26 particles with the Coulomb repulsion 1/r in a periodic 3D cell

26 identical classical particles lie in a periodic cell of volume 26, which is the primitive cell of a bcc lattice. They and their images interact by v(r) = 1/r, in a uniform neutralizing background. Enclose e₀, the least value of the energy per particle e.

Bounds are rounded outwards (lower ones down, upper ones up). Gaps come from the printed bounds.

The edges are 3.232, 3.232, 3.232, and the wave exp(2πik·x) with indices (n₁ n₂ n₃) has k² = q/6.966, where q = n₁² + n₂² + n₃² + n₁n₂ + n₁n₃ + n₂n₃. Take Ewald's split v = s + w with s = erfc(√π r)/r, and let a hat denote the Fourier transform. Then e = b + ½ Σ s(r) + ½ Σ m ŵ(k). The first sum is over a particle's partners and images, averaged over particles, and the second over k ≠ 0, with m = |Σ exp(2πik·x)|²/676. The constant is b = [−ŝ(0) − w(0)]/2 = −1.5. Both sums are nonnegative, and a particle's own images give 6.66×10⁻¹⁶, so e₀ ≥ −1.5000.

A Bravais lattice fits if its reciprocal basis has integer indices with determinant ±26. The best found are:
basis | q | first three r (partners) | ½ Σ s | ½ Σ m ŵ | e, at most
(1 0 2) (0 3 −1) (3 −2 −2) | 7, 7, 9 | 0.963 (2), 1.055 (2), 1.103 (2) | 0.0337 | 0.0371 | −1.4292
(1 0 2) (2 −3 0) (2 2 −2) | 7, 7, 8 | 1.002 (2), 1.035 (4), 1.241 (4) | 0.0339 | 0.0382 | −1.4279
(1 0 2) (1 −3 0) (3 1 −2) | 7, 7, 9 | 0.939 (2), 1.081 (2), 1.103 (2) | 0.0351 | 0.0379 | −1.4270
(1 0 2) (3 −2 0) (1 3 −2) | 7, 7, 9 | 0.908 (2), 1.119 (2), 1.137 (2) | 0.03824 | 0.03998 | −1.4217
The best of 304 numerical descents is lower by 0.0111. A particle's nearest partners average 1.85 at 1.06, 3.92 at 1.08–1.10, 0.92 at 1.12, 2.77 at 1.15–1.16, 2.31 at 1.20 and 0.31 at 1.33, and its verified energy gives e₀ ≤ −1.4403.

Following Delsarte and Yudin, move a function g(x) = Σ g_k cos(2πk·x)/26 from the first sum to the second. Both stay nonnegative if g lies below s summed over images and g_k ≥ −ŵ(k), and the bound rises by [g₀ − g(0)]/2. Linear programs find g, and Taylor bounds on boxes prove the inequality. Gaps are relative to the 0.0597 between b and the upper bound. Unused waves have g_k = 0, so their ½ Σ m ŵ is dropped, which is listed for the best trial on the same scale. The relaxed (dual) optimum can give an unused wave an impossible m ≤ −0.002, and the first with k² < 5.5 is named.
q up to | waves | lower bound | gap | dropped | violated | seconds
2 | 18 | −1.4949 | 91% | 54% | m(2 0 −1) = −0.24 | 0.1
5 | 78 | −1.4772 | 62% | 50% | m(3 −1 −1) = −0.46 | 0.2
8 | 140 | −1.4755 | 59% | 39% | m(4 0 −2) = −0.010 | 0.1
17 | 428 | −1.4467 | 11% | 0.13% | m(4 2 −3) = −0.073 | 0.4
25 | 766 | −1.4457 | 9.0% | under 0.1% | m(6 −1 −1) = −0.040 | 0.9
34 | 1204 | −1.4456 | 8.9% | under 0.1% | m(7 −1 −2) = −0.015 | 1.6
So −1.4456 ≤ e₀ ≤ −1.4403.

Some waves of the best certificate, with m averaged over those related by symmetry (uncertified; 0 means zero within the solvers' tolerance):
indices | number | q | k | ŵ | ŵ + g_k | m, relaxed | m, trial
(1 0 0) | 12 | 1 | 0.379 | 1.41 | 1.39 | 0 | 5×10⁻⁷
(1 1 −1) | 6 | 2 | 0.536 | 0.450 | 0.420 | 0 | 3×10⁻⁶
(2 0 −1) | 24 | 3 | 0.656 | 0.191 | 0.159 | 0 | 0.00072
(2 0 0) | 12 | 4 | 0.758 | 0.0913 | 0.0621 | 0 | 0.00037
(2 1 −1) | 24 | 5 | 0.847 | 0.0465 | 0.0236 | 0 | 2×10⁻⁵
(3 −1 −1) | 8 | 6 | 0.928 | 0.0247 | 0.0046 | 0 | 0.036
(3 0 −1) | 48 | 7 | 1.002 | 0.0135 | 0 | 0.012 | 0.0093
(2 2 −2) | 6 | 8 | 1.072 | 0.00751 | 0.00055 | 0 | 4×10⁻⁶
(3 0 0) | 12 | 9 | 1.137 | 0.00425 | 0 | 0.57 | 0.65
(3 1 −2) | 24 | 9 | 1.137 | 0.00425 | 0 | 0.17 | 0.12
(3 1 −1) | 24 | 10 | 1.198 | 0.00244 | 0 | 0.030 | 0.0098
(4 −1 −1) | 24 | 11 | 1.257 | 0.00141 | 0 | 0.030 | 0.019
(4 0 −2) | 24 | 12 | 1.313 | 0.000825 | 0 | 0.0022 | 0.014
Over all waves, and from unrounded values, the trial's ½ Σ (ŵ + g_k) m is 68% of the gap, with 27% from (2 0 −1), and its pairs' s − g is the rest.

The infinite bcc crystal has e = −1.4442. That lies within the enclosure, so no frustration is proved.